Four electrons in a triple well, in one dimension

Four electrons (ħ = m = 1) move in the continuum on the whole line, in the potential v(x) = −4 exp(−(x + 2.5)²) − 4 exp(−x²) − 4 exp(−(x − 2.5)²). They have the softened Coulomb repulsion w(r) = 1/√(r² + 1). E is the lowest singlet, and E′ the lowest triplet.

Bounds, including those on v and orbital energies, are rounded outwards (lower ones down, upper ones up). Gaps come from the printed numbers.

Cutting the line at ±7 with Neumann conditions can only lower E, and v ≥ −0.001 outside. With one, two, three or four electrons out there, their repulsion dropped and the rest bounded as below, the energy is at least −7.638 − 0.001 = −7.639, −5.555 − 2 × 0.001 = −5.557, −2.984 − 3 × 0.001 = −2.987 or −4 × 0.001 = −0.004. So a lower bound for |x| < 7 holds on the whole line, up to −7.639.

Inside the cuts, orbitals 1 to 6 have energies of at least −2.984, −2.841, −2.714, −1.318, −0.851, −0.301. Dropping w gives E ≥ −2 × 2.984 − 2 × 2.841 = −11.650.

A preliminary trial state gives E ≤ −9.11. Bazley's inequality w ≥ P[P(w + c)⁻¹P]⁻¹P − c holds for any projection P and shift c > 0. If P keeps the orbital products with energy under the cutoff −9.11 + 6c, all others stay at or above −9.11, and a finite matrix gives the bound. Projected singly, the pairs in the orbitals (1,1,2,2), even or odd under exchange, would trade means for harmonic means:
pair | number | ⟨w⟩ | 1/⟨1/(w + 0.02)⟩ − 0.02
(1,1) even | 1 | 0.593 | 0.473
(1,2) odd | 3 | 0.457 − 0.136 ≈ 0.321 | 0.282
(1,2) even | 1 | 0.457 + 0.136 ≈ 0.593 | 0.497
(2,2) even | 1 | 0.528 | 0.331
First order is about −11.650 + 0.593 + 3 × 0.321 + 0.593 + 0.528 ≈ −8.973. The cutoff −8.99 keeps 23 singlets and gives −9.142. The best trial state's main configurations in the first eight orbitals have these uncertified weights.
orbitals | energy | in that matrix's lowest state | in the best trial state
(1,1,2,2) | −2 × 2.984 − 2 × 2.841 = −11.650 | 0.8499 | 0.8518
(1,2,2,3) | −2.984 − 2 × 2.841 − 2.714 = −11.380 | 0.1081 | 0.0996
(1,1,3,3) | −2 × 2.984 − 2 × 2.714 = −11.396 | 0.0186 | 0.0214
(2,2,3,3) | −2 × 2.841 − 2 × 2.714 = −11.110 | 0.0151 | 0.0168
(1,1,2,4) | −2 × 2.984 − 2.841 − 1.318 = −10.127 | 0.0032 | 0.0030
(1,2,2,5) | −2.984 − 2 × 2.841 − 0.851 = −9.517 | 0.0022 | 0.0019
(1,1,2,6) | −2 × 2.984 − 2.841 − 0.301 = −9.110 | 0.0011 | 0.0017
all others | – | 0.0018 | 0.0038

Rayleigh–Ritz with walls at ±7 gives upper bounds, and gaps are relative to w's effect, 2.53.
c | cutoff | Neumann states | lower | upper | gap | time
0.02 | −8.99 | 23 | −9.142 | −9.111 | 1.2% | 40 ms
0.2 | −7.91 | 63 | −9.127 | −9.114 | 0.51% | 50 ms
0.5 | −6.11 | 188 | −9.1190 | −9.1158 | 0.13% | 80 ms
1 | −3.11 | 775 | −9.11678 | −9.11619 | 0.023% | 0.34 s
So −9.11678 ≤ E ≤ −9.11619. Removing electrons in turn (the least spin is lowest, by Lieb–Mattis) leaves three electrons in [−7.63777, −7.63768], costing 1.47842 to 1.47910, then two electrons in [−5.55444, −5.55442], costing 2.08324 to 2.08335, then one electron in [−2.98372, −2.98371], costing 2.57070 to 2.57073.

The same method encloses the other state.
state | bound without w (inside the cuts) | main orbitals and weight | lower | upper | minus E
lowest triplet | −11.523 | (1,1,2,3), 88% | −8.99434 | −8.99384 | [0.12185, 0.12294]

Other repulsions give:
w | E | E′ − E
0.1/√(r² + 1) | [−11.38356, −11.38352] | [0.12069, 0.12076]
0.25/√(r² + 1) | [−10.99563, −10.99549] | [0.11785, 0.11811]
0.5/√(r² + 1) | [−10.36141, −10.36107] | [0.11870, 0.11932]
1.5/√(r² + 1) | [−7.8928, −7.8912] | [0.1185, 0.1228]